Density-matrix conditions for 1,4-dioxin in the Pariser–Parr–Pople model

The molecule is C₄H₄O₂, with the SMILES C1=COC=CO1. Its six heavy atoms, numbered in that order, have one π orbital each, and the six bonds are 1–2–3–4–5–6 and 1–6. The Hamiltonian is H = −t Σ hᵢⱼ + Σ εᵢnᵢ + U Σ nᵢ↑nᵢ↓ + Σ Vᵢⱼ(nᵢ − zᵢ)(nⱼ − zⱼ), where hᵢⱼ = Σσ (c†ᵢσ cⱼσ + h.c.) hops along a bond. Here t = 2.4 eV and U = 8 eV. The site energy εᵢ is −10 eV on oxygens 3 and 6, and 0 elsewhere. The core charge zᵢ is 2 on atoms 3 and 6, and 1 elsewhere. The geometry is idealized as flat, with bonds of 1.4 Å and regular rings. The last sum has each pair of atoms once. At r Å apart, Vᵢⱼ is the screened form U/(2√(1 + 0.6117r²)) rounded to 0.01 eV, which at the shortest distances gives 2.70 eV at 1.40 Å, 1.87 eV at 2.42 Å and 1.66 eV at 2.80 Å.

We bound E₀, the lowest energy of this finite lattice model with eight π electrons and any spin, by minimizing ⟨H⟩ under conditions that every two-electron density matrix obeys. The dual solutions are verified in interval arithmetic.

Bounds are rounded outwards (lower ones down, upper ones up). Gaps, gains and their percentages come from the printed numbers, and those marked ≤ are rounded up.

The Hückel levels are −11.295, −10.868, −2.400, −1.105, 2.400 and 3.268 eV, so eight free electrons close a shell below a gap of 3.505 eV. The best determinant found, which breaks spin symmetry with |n↑ − n↓| up to 0.46, gives E₀ ≤ −30.9677 eV and a numerical eigenvector of spin 0 over 225 determinants gives E₀ ≤ −32.1081 eV, a correlation energy of 1.1404 eV.

Averaged over spin rotations and the four permutations of the atoms that preserve H, the one- and two-electron density matrices have 117 distinct entries, which fix ⟨H⟩ and are tied by ⟨Σnᵢ⟩ = 8 and ⟨c†c(Σnᵢ − 8)⟩ = 0. Condition D asks for ⟨A†A⟩ ≥ 0 for every combination A of products cc, which gives blocks of 21 singlet and 15 triplet pairs. Alone, it lets all 28 electron pairs take the ground state of two electrons with the one-body terms divided by 7, after the products of charges are expanded. That energy is at least −5.1096 eV for a singlet and −5.1046 eV for a triplet, so E₀ ≥ 55.66 + 28×(−5.1096) = −87.4088 eV. This puts 4.36 electrons in one orbital.

Q does the same for c†c†, and G for c†c less a constant, with 36 charge and 36 spin operators. T1 and T2 ask for ⟨A†A + AA†⟩ ≥ 0 with A made of ccc or of c†cc, in which three-electron terms cancel; T2 has 216 spin-½ and 90 spin-3/2 operators. Symmetry splits the blocks further.

conditions | largest block | seconds | E₀ ≥ | gap/correlation energy
DQ | 8 | 0.1 | −32.645 | 47%
DG | 10 | 0.2 | −32.1889 | 7.1%
DQG | 10 | 0.3 | −32.1172 | 0.80%
DQG + T1 | 18 | 0.4 | −32.1112 | 0.27%
DQG + T2 terms within a bond | 11 | 0.3 | −32.1172 | 0.80%
DQG + T2 terms on any two atoms | 26 | 0.4 | −32.1137 | 0.49%
DQG + T1 + T2 | 56 | 1.6 | −32.1085 | 0.035%

The optima found violate the missing conditions by these lowest eigenvalues, for A with a unit vector of coefficients over distinct products of spin orbitals.

optimum | Q (singlet, triplet) | G (charge, spin) | T1 (spin ½, 3/2) | T2 (spin ½, 3/2)
D | −3.0, −3.0 | −12, −13 | −3.0, −3.0 | −13, −13
DQ | imposed | −0.21, −0.075 | −0.094, −0.038 | −0.21, −0.13
DG | −0.036, −0.0081 | imposed | −0.018, −0.0080 | −0.039, −0.020
DQG | imposed | imposed | −0.0027, −0.0029 | −0.0049, −0.0057
DQG + T1 | imposed | imposed | imposed | −0.00060, −0.00031

A most violated T2 operator at the DQG optimum has 0%, 52% and 48% of its weight on one, two and three atoms. Of the 0.0087 eV that T1 and T2 gain together, T1 alone brings 69% and T2 within bonds 0%. Taking one block out of DQG lowers its unrounded bound (in eV) by 0.242 for G's charge block, 0.048 for Q's singlets, 0.023 for G's spin block, 0.002 for D's singlets and 0.001 for Q's triplets, and by under 0.001 for D's triplets. Some of the uncertified optimal moments compare with the symmetry-averaged trial state's as follows.

moment | DQ | DQG | all five | trial state
⟨n₁⟩ | 1.059 | 1.057 | 1.057 | 1.057
⟨n₃⟩ | 1.881 | 1.885 | 1.887 | 1.887
⟨n₁↑n₁↓⟩ | 0.153 | 0.172 | 0.172 | 0.172
⟨n₃↑n₃↓⟩ | 0.882 | 0.887 | 0.888 | 0.888
⟨h₁₂⟩ | 1.700 | 1.651 | 1.655 | 1.655
⟨h₁₆⟩ | 0.454 | 0.455 | 0.452 | 0.451
⟨S₁·S₂⟩ | −0.616 | −0.492 | −0.493 | −0.493
⟨S₁·S₆⟩ | −0.013 | −0.013 | −0.012 | −0.012
natural occupation 3 | 1.905 | 1.897 | 1.895 | 1.895
natural occupation 4 | 1.904 | 1.856 | 1.862 | 1.862
natural occupation 5 | 0.099 | 0.148 | 0.140 | 0.140
natural occupation 6 | 0.096 | 0.101 | 0.104 | 0.104

As the electron number N varies, the first three rungs give these lower bounds.

N | best determinant | trial spin | E₀ ≤ | DQ | DG | DQG | last gap/correlation energy
6 | −33.427 | 0 | −34.279 | −35.065 | −34.490 | −34.377 | 12%
7 | −33.713 | 1/2 | −34.506 | −35.232 | −35.012 | −34.643 | 17%
8 | −30.9677 | 0 | −32.1081 | −32.645 | −32.1889 | −32.1172 | 0.80%
9 | −23.043 | 1/2 | −23.623 | −23.956 | −24.530 | −23.703 | 14%
10 | −12.28434 | 0 | −12.49995 | −12.49997 | −13.216 | −12.49996 | ≤0.01%